Rabi model with a Stark term: lowest level of a sector

A doublet (σz = ±1, σ₊ = σ₋† = |↑⟩⟨↓|) couples to an untruncated oscillator a. In units of a's quantum,
H = a†a + 1.5σz + 0.5σz a†a + 0.6(a + a†)(σ₊ + σ₋).
Enclose the lowest energy E among the states that H connects to |0,↓⟩ (no quanta).

Bounds are rounded outwards (lower ones down, upper ones up). Gaps, misses and percentage errors come from the printed numbers.

aσ₊ annihilates |0,↓⟩, and a†σ₊ and a†σ₋ alternately generate |0,↓⟩, |1,↑⟩, |2,↓⟩, |3,↑⟩, |4,↓⟩, …. In this chain d(n) = ⟨n|H|n⟩ and β(n) = ⟨n−1|H|n⟩², counting sites from 0.
|2j,↓⟩: d(2j) = 2j − 1.5 − 0.5(2j) = j − 1.5, β(2j) = 0.36(2j).
|2j+1,↑⟩: d(2j+1) = (2j+1) + 1.5 + 0.5(2j+1) = 3j + 3, β(2j+1) = 0.36(2j+1).
Thus d = −1.5, 3, −0.5, 6, 0.5, 9, 1.5, 12, … and β = 0, 0.36, 0.72, 1.08, 1.44, 1.8, 2.16, 2.52, ….

For any weight q > 0, a link can lower the energy by at most qψ(n)² + (β/q)ψ(n−1)², by a completed square. So H ≥ diag R, with R(n) = d(n) − q(n) − β(n+1)/q(n+1) and q(0) = 0. The weights q(2j) = 0.2(2j) and q(2j+1) = 1.5(2j+1) give
R(2j) = j − 1.5 − 0.2(2j) − 0.24 = 0.6j − 1.74,
R(2j+1) = 3j + 3 − 1.5(2j+1) − 1.8 = −0.3.
So R = −1.74, −0.3, −1.14, −0.3, −0.54, … and E ≥ R(0) = −1.74.

Now keep sites 0 to 4 exact. For the tail, q(2j) = 0.32(2j) and q(2j+1) = 1.25(2j+1) give
R(2j) = j − 1.5 − 0.32(2j) − 0.288 = 0.36j − 1.788,
R(2j+1) = 3j + 3 − 1.25(2j+1) − 1.125 = 0.5j + 0.625.
Beyond site 4, R(n) ≥ R(6) = −0.708 ≥ x = −1.5943, so there the pivots of H − x, eliminated inwards by p(n) = d(n) − x − β(n+1)/p(n+1), are at least q(n). From q(5) = 6.25, rounding down:
p(4): 2.0943 − 1.8/6.25 → 1.8063
p(3): 7.5943 − 1.44/1.8063 → 6.797
p(2): 1.0943 − 1.08/6.797 → 0.9354
p(1): 4.5943 − 0.72/0.9354 → 3.8245
p(0): 0.0943 − 0.36/3.8245 → 0.0001
All are positive, so E ≥ −1.5943. The state ψ = (100, −16, 14, −2, 1) has Σψ² = 10457 and Σdψ² = −15000 + 768 − 98 + 24 + 0.5 = −14305.5, and the links subtract 2(1600√0.36 + 224√0.72 + 28√1.08 + 2√1.44) ≥ 2363.1, so ⟨H⟩ ≤ (−14305.5 − 2363.1)/10457 ≤ −1.594.

The coupling lowers the level by S = d(0) − E ≈ 0.0941. Each row is a separate certificate, whose pivots keep more digits than the worked ones.
last site kept | lower (pivots) | upper (chain cut there) | gap/S | time
1 | −1.604 | −1.578 | 0.28 | 4 ms
2 | −1.5972 | −1.5915 | 0.061 | 3 ms
3 | −1.59430 | −1.59381 | 0.0052 | 4 ms
4 | −1.594136 | −1.594086 | 5.3e-4 | 3 ms
6 | −1.59411576 | −1.59411552 | 2.6e-6 | 3 ms
7 | −1.594115681 | −1.594115666 | 1.6e-7 | 3 ms

The bound −1.74 misses by 155% of S, of which 32% is ⟨R⟩ − R(0) and 68% the dropped squares. Uncertified, ⟨a†a⟩ ≈ 0.0643 and ⟨σz⟩ ≈ −0.952.

Second-order perturbation theory about site 0 gives −1.5 − 0.36/4.5 ≈ −1.5800, which is too high by 15% of S. Fourth order adds (0.36/4.5²)(0.36/4.5 − 0.72/1) ≈ −0.0114, and the sum, −1.5914, is too high by 2.9% of S. Without the odd links (rotating-wave approximation) the lowest level is the unpaired |0,↓⟩, at −1.5, which is too high by 100% of S.

With the couplings scaled by λ, new round weights, and the miss and S taken from each row's upper bound:
λ | bound from the least R | E | its miss/S
0.25 | −1.51500 | [−1.50505, −1.50504] | 198%
0.5 | −1.5600 | [−1.5208, −1.5207] | 190%
1.5 | −2.040 | [−1.778, −1.777] | 95%
2 | −2.460 | [−2.230, −2.229] | 32%
3 | −4.680 | [−4.011, −4.010] | 27%